The best order of 8 unequal ions on a ring

8 classical particles move on a circle of radius 1: 2 of kind A (charge q = 2), 4 of kind B (charge q = 4), 1 of kind C (charge q = 6) and 1 of kind D (charge q = 9). A pair at chord distance r adds qq′/r. Find the order in the ground state, and enclose its energy E₀.

Bounds, including the cost of other orders, are rounded outwards (lower ones down, upper ones up), and the closest rival's energy down and its slack up. Percentages come from the printed bounds.

Clusters first. Each pair is best off diametrically opposite, which gives AA 1 × 2, AB 8 × 4, AC 2 × 6, AD 2 × 9, BB 6 × 8, BC 4 × 12, BD 4 × 18, CD 1 × 27. So E₀ ≥ 259. The sum of a triple's three such pair energies has the minimum (certified as below) AAB 11.437 (×4), AAC 15.816 (×1), AAD 22.265 (×1), ABB 18.276 (×12), ABC 24.912 (×8), ABD 34.671 (×8), ACD 46.755 (×2), BBB 27.713 (×4), BBC 36.823 (×6), BBD 50.162 (×6), BCD 65.133 (×4). Each pair lies in 6 triples, and dividing the total by 6 gives E₀ ≥ 294.43. The 70 clusters of 4, divided by 15, give 322.57. The 56 clusters of 5, divided by 20, give 346.19.

In a fixed cyclic order a pair's angle θ stays between 0 and 2π, and with r = 2 sin(θ/2) its energy has a second derivative of at least (1/8)qq′. Under shifts δ with Σqδ = 0, the pairs' Taylor terms ½ × (1/8)qq′(δ − δ′)² add up to (35/16)Σqδ², as Σq = 35. So trial angles with net torques G (per radian) bound their whole order by E ≥ E_trial − Σ (4/35)G²/q. Take ABBCBBAD at 0, 35.9, 79.7, 130.4, 181.1, 224.9, 260.8, 310.4 degrees. For each later particle, a row gives the distance, the pair energy and the torque on that particle, each calculated from the angles.
A₁ | 0.616, 12.979136, 20.0323 | 1.282, 6.242393, 3.7395 | 1.816, 6.609549, 1.527 | 2, 4.000184, −0.0192 | 1.848, 4.328006, −0.8941 | 1.523, 2.626263, −1.1176 | 0.839, 21.456563, −23.2181
B₂ | 0.746, 21.448424, 26.6773 | 1.469, 16.341594, 7.553 | 1.908, 8.383632, 1.3136 | 1.994, 8.024738, −0.3158 | 1.848, 4.328006, −0.8941 | 1.358, 26.517354, −14.3432
B₃ | 0.856, 28.027779, 29.5798 | 1.548, 10.338052, 4.2308 | 1.908, 8.383632, 1.3136 | 2, 4.000184, −0.0192 | 1.807, 19.91791, −4.7182
C₄ | 0.856, 28.027779, 29.5798 | 1.469, 16.341594, 7.553 | 1.816, 6.609549, 1.527 | 2, 27, 0
B₅ | 0.746, 21.448424, 26.6773 | 1.282, 6.242393, 3.7395 | 1.807, 19.91791, 4.7182
B₆ | 0.616, 12.979136, 20.0323 | 1.358, 26.517354, 14.3432
A₇ | 0.839, 21.456563, 23.2181
particle | G | slack
A₁ | −0.0498 | 0.000142
B₂ | 0.0415 | 4.92×10⁻⁵
B₃ | 0.03 | 2.57×10⁻⁵
C₄ | 0 | 0
B₅ | −0.03 | 2.57×10⁻⁵
B₆ | −0.0415 | 4.92×10⁻⁵
A₇ | 0.0498 | 0.000142
D₈ | 0 | 0
The rows' pair energies sum to 58.242094 + 85.043748 + 70.667557 + 77.978922 + 47.608727 + 39.49649 + 21.456563. The minimum for ABBCBBAD is therefore in [400.49366, 400.49411].

trial for ABBCBBAD | lower | upper | gap/E₀
equal spacing | 366 | 404 | 9.5%
equilibrium rounded to 5° | 399.4 | 400.6 | 0.30%
equilibrium rounded to 1° | 400.35 | 400.51 | 0.040%
equilibrium rounded to 0.1° | 400.49366 | 400.49411 | 0.00011%
Measured from the final upper bound, the cluster bounds leave 35%, 26%, 19% and 14%.

The closest rival, ABBBCBAD, taken at 0, 35.9, 79.3, 123, 173.7, 224.5, 260.7, 310.4, has the torques 0.002, −0.205, 0.071, 0.099, −0.018, −0.078, −0.034, 0.163, so it can't go below its energy less its slack, 400.5083 − 0.0023 = 400.506. Certifying all 54 orders (up to rotation and reflection) at their equilibria, in interval arithmetic, took 0.1 s. The table has the lowest 14 and the highest two.
rank | order | spacings, each to the nearest degree | E, at least
1 | ABBCBBAD | 36, 44, 51, 51, 44, 36, 50, 50 | 400.49407
2 | ABBBCBAD | 36, 43, 44, 51, 51, 36, 50, 50 | 400.5081
3 | ABBBBCAD | 36, 43, 43, 44, 51, 43, 50, 50 | 400.5157
4 | ABBBCABD | 36, 43, 44, 50, 41, 36, 60, 50 | 400.677
5 | ABBCABBD | 36, 44, 50, 41, 35, 44, 60, 50 | 400.702
6 | ABACBBBD | 36, 35, 41, 50, 44, 44, 60, 50 | 400.709
7 | ABBBDABC | 35, 43, 44, 60, 50, 36, 51, 41 | 400.728
8 | ABBBBDAC | 35, 43, 43, 44, 60, 51, 43, 41 | 400.734
9 | ABBACBBD | 36, 43, 35, 41, 51, 45, 60, 50 | 400.737
10 | AACBBBBD | 28, 41, 50, 44, 44, 44, 60, 49 | 400.777
11 | ABBCBABD | 36, 44, 51, 50, 35, 35, 59, 50 | 400.791
12 | ABBBACBD | 36, 43, 43, 35, 41, 52, 60, 50 | 400.816
13 | ABBCBADB | 35, 43, 51, 51, 36, 50, 59, 35 | 400.828
14 | ABBBCADB | 35, 43, 44, 51, 43, 51, 59, 35 | 400.846
53 | AABBBDCB | 26, 34, 43, 44, 60, 68, 51, 34 | 401.93
54 | AABBCDBB | 26, 34, 43, 51, 68, 60, 44, 34 | 401.97
The first equilibrium's energy is at most 400.49408. So 400.49407 ≤ E₀ ≤ 400.49408, and the ground state is ABBCBBAD. Any inequivalent order costs at least 0.014 more, about 0.0035% of E₀.